The 4fσ level of He⁺ beside an antiproton at R = 5 bohr

An electron in ℝ³ has H = −½Δ − 2/r_A + 1/r_B in atomic units, with A and B fixed 5 apart. In ξ = (r_A+r_B)/5 and η = (r_B−r_A)/5, 4fσ has axial angular momentum m = 0, no node in ξ and 3 nodes in η. We enclose the 4fσ eigenvalue E.

Bounds are rounded outwards (lower ones down, upper ones up). Gaps and percentages come from the printed numbers, unless stated otherwise.

At R = 0 the level is the 4f state of charge 1, at −1/32. At large R, 4fσ becomes A's n = 4 parabolic state with n₁ = 0, n₂ = 3, at −1/8.

With E = −(2/25)p², 2r_Ar_B(H−E) splits into
X = −∂(ξ²−1)∂ + p²(ξ²−1) − 5ξ on ξ > 1 and Y = −∂(1−η²)∂ + p²(1−η²) − 15η on |η| < 1.
Let α be X's lowest eigenvalue, and β Y's fourth. Both grow with p, and they cancel at the p of 4fσ. So any p and λ with α ≥ λ ≥ −β prove E ≥ −(2/25)p², and the reverse inequalities prove the reverse.

For a lower bound take p = 0.578 and λ = −14.8, and put ν = 5/2p = 1250/289 and x = 1.156(ξ−1). Expand in Laguerre functions, f = e^(−x/2) Σ cₖLₖ(x). X is the diagonal 2.312(k+1/2) − ν(ν−1) − 5, plus D†D with D = x d/dx + x/2 − 961/289. D†D is a sum of squares that link neighbouring k. Dropping the squares that reach k ≥ 4 can only lower X + 14.8. It leaves a diagonal tail ≥ 5.82 and this form, exact in the proof and rounded here:
−3.427c₀² − 1.115c₁² + 1.197c₂² + 3.509c₃² + (3.325c₀ + c₁)² + (2.325c₁ + 2c₂)² + (1.325c₂ + 3c₃)².
Gaussian elimination, here and below on the exact form, gives the pivots 7.63 (c₀), 3.84 (c₁), 1.33 (c₂), 0.591 (c₃). Each negative one counts an eigenvalue under λ, and with no negative pivot, α ≥ −14.8.

On series Σ (2l+1)uₗPₗ(η) of Legendre polynomials, Y − 14.8 has the form Σ [(2l+1)(l²+l−29.8)uₗ² + 15(l+1)(uₗ−uₗ₊₁)² + 0.334084(l+1)(l+2)(uₗ−uₗ₊₂)²/(2l+3)]. Dropping the squares that reach l ≥ 9 leaves a tail ≥ 60.2 and this symmetric 9×9 band matrix:
l | diagonal | to l+1 | to l+2 | pivot
0 | −14.58 | −15 | −0.2227 | −14.6
1 | −38.00 | −30 | −0.4009 | −22.6
2 | −43.20 | −45 | −0.5727 | −3.92
3 | −18.46 | −60 | −0.7424 | 486
4 | 48.28 | −75 | −0.9111 | 42.5
5 | 169.0 | −90 | −1.079 | 36.3
6 | 355.8 | −105 | −1.247 | 125
7 | 619.1 | −120 | – | 526
8 | 838.6 | – | – | 811
With 3 negative pivots, β ≥ 14.8 and E ≥ −(2/25)(0.578)² ≥ −0.02673.

For an upper bound keep every square, but set the coefficients with k ≥ 4 or l ≥ 9 to zero, which can only raise α and β. At p = 0.575, λ = −14.9 and ν = 100/23, X + 14.9 gives
−3.506c₀² − 1.206c₁² + 1.094c₂² + 3.394c₃² + (3.348c₀ + c₁)² + (2.348c₁ + 2c₂)² + (1.348c₂ + 3c₃)² + (0.3478c₃)²,
which is about −0.095 at (c₀, c₁, c₂, c₃) = (−2, 4, −3, 1), so α < −14.9. Y − 14.9 gives Σ [(2l+1)(l²+l−29.9)uₗ² + 15(l+1)(uₗ−uₗ₊₁)² + 0.330625(l+1)(l+2)(uₗ−uₗ₊₂)²/(2l+3)]:
l | diagonal | to l+1 | to l+2 | pivot
0 | −14.68 | −15 | −0.2204 | −14.7
1 | −38.30 | −30 | −0.3968 | −23.0
2 | −43.71 | −45 | −0.5668 | −5.12
3 | −19.17 | −60 | −0.7347 | 367
4 | 47.37 | −75 | −0.9017 | 39.2
5 | 167.9 | −90 | −1.068 | 23.9
6 | 354.4 | −105 | −1.234 | 1.78
7 | 619.0 | −120 | – | −6060
8 | 973.5 | – | – | 979
With 4 negative pivots, β < 14.9 and E < −0.02645.

Keeping N Laguerre and L Legendre terms, and tuning p, gives these bounds on E. The spreads are the distances between the two bounds on α, and on β, at the true p.
N | L | α spread | β spread | lower | upper | gap/(−E) | time
0 | 0 | – | – | −1.21 | none | – | 5 ms
2 | 5 | 4 | 2 | −0.0308 | −0.0172 | 51% | 8 ms
3 | 7 | 0.6 | 0.09 | −0.0270 | −0.0257 | 4.9% | 7 ms
4 | 9 | 0.004 | 8×10⁻⁵ | −0.0265412 | −0.0265341 | 0.027% | 7 ms
5 | 9 | 6×10⁻⁵ | 8×10⁻⁵ | −0.02653931 | −0.02653907 | 0.00090% | 8 ms
6 | 11 | 4×10⁻⁶ | 1×10⁻⁸ | −0.0265391621 | −0.0265391562 | 2.2×10⁻⁵% | 9 ms
8 | 11 | 6×10⁻⁸ | 1×10⁻⁸ | −0.02653916052 | −0.02653916040 | 4.5×10⁻⁷% | 9 ms
The first row, with no squares, solves 2p + 2.5/p − 6.25/p² = 8. With long cuts but one whole group of squares omitted, the bound is −0.487 without 15(1−η) (1735% too low), −0.0332 without D†D (25% too low) and −0.02680 without p²(1−η²) (0.98% too low).

Uncertified, the eigenfunctions of X and Y for 4fσ have ⟨ξ⟩ = 6.649, ⟨ξ²⟩ = 49.92, ⟨η⟩ = −0.310 and ⟨η²⟩ = 0.535. So ⟨1/r_A⟩ = (2/5)(6.649 − 0.310)/(49.92 − 0.535) = 0.0513, ⟨1/r_B⟩ = (2/5)(6.649 + 0.310)/(49.92 − 0.535) = 0.0564. Their unrounded values give ⟨−½Δ⟩ = 0.0198 and, by the virial theorem, dE/dR = 0.0014.

Going through the components of 4f, cuts that reach a gap of 0.01% before rounding give:
level | ξ, η nodes | p | N | L | E
4fσ | 0, 3 | 0.58 | 5 | 9 | [−0.026540, −0.026539]
4fπ | 0, 2 | 0.61 | 4 | 8 | [−0.029373, −0.029371]
4fδ | 0, 1 | 0.64 | 3 | 7 | [−0.033097, −0.033096]
4fφ | 0, 0 | 0.68 | 3 | 5 | [−0.037399, −0.037396]
This proves 4fφ < 4fδ < 4fπ < 4fσ.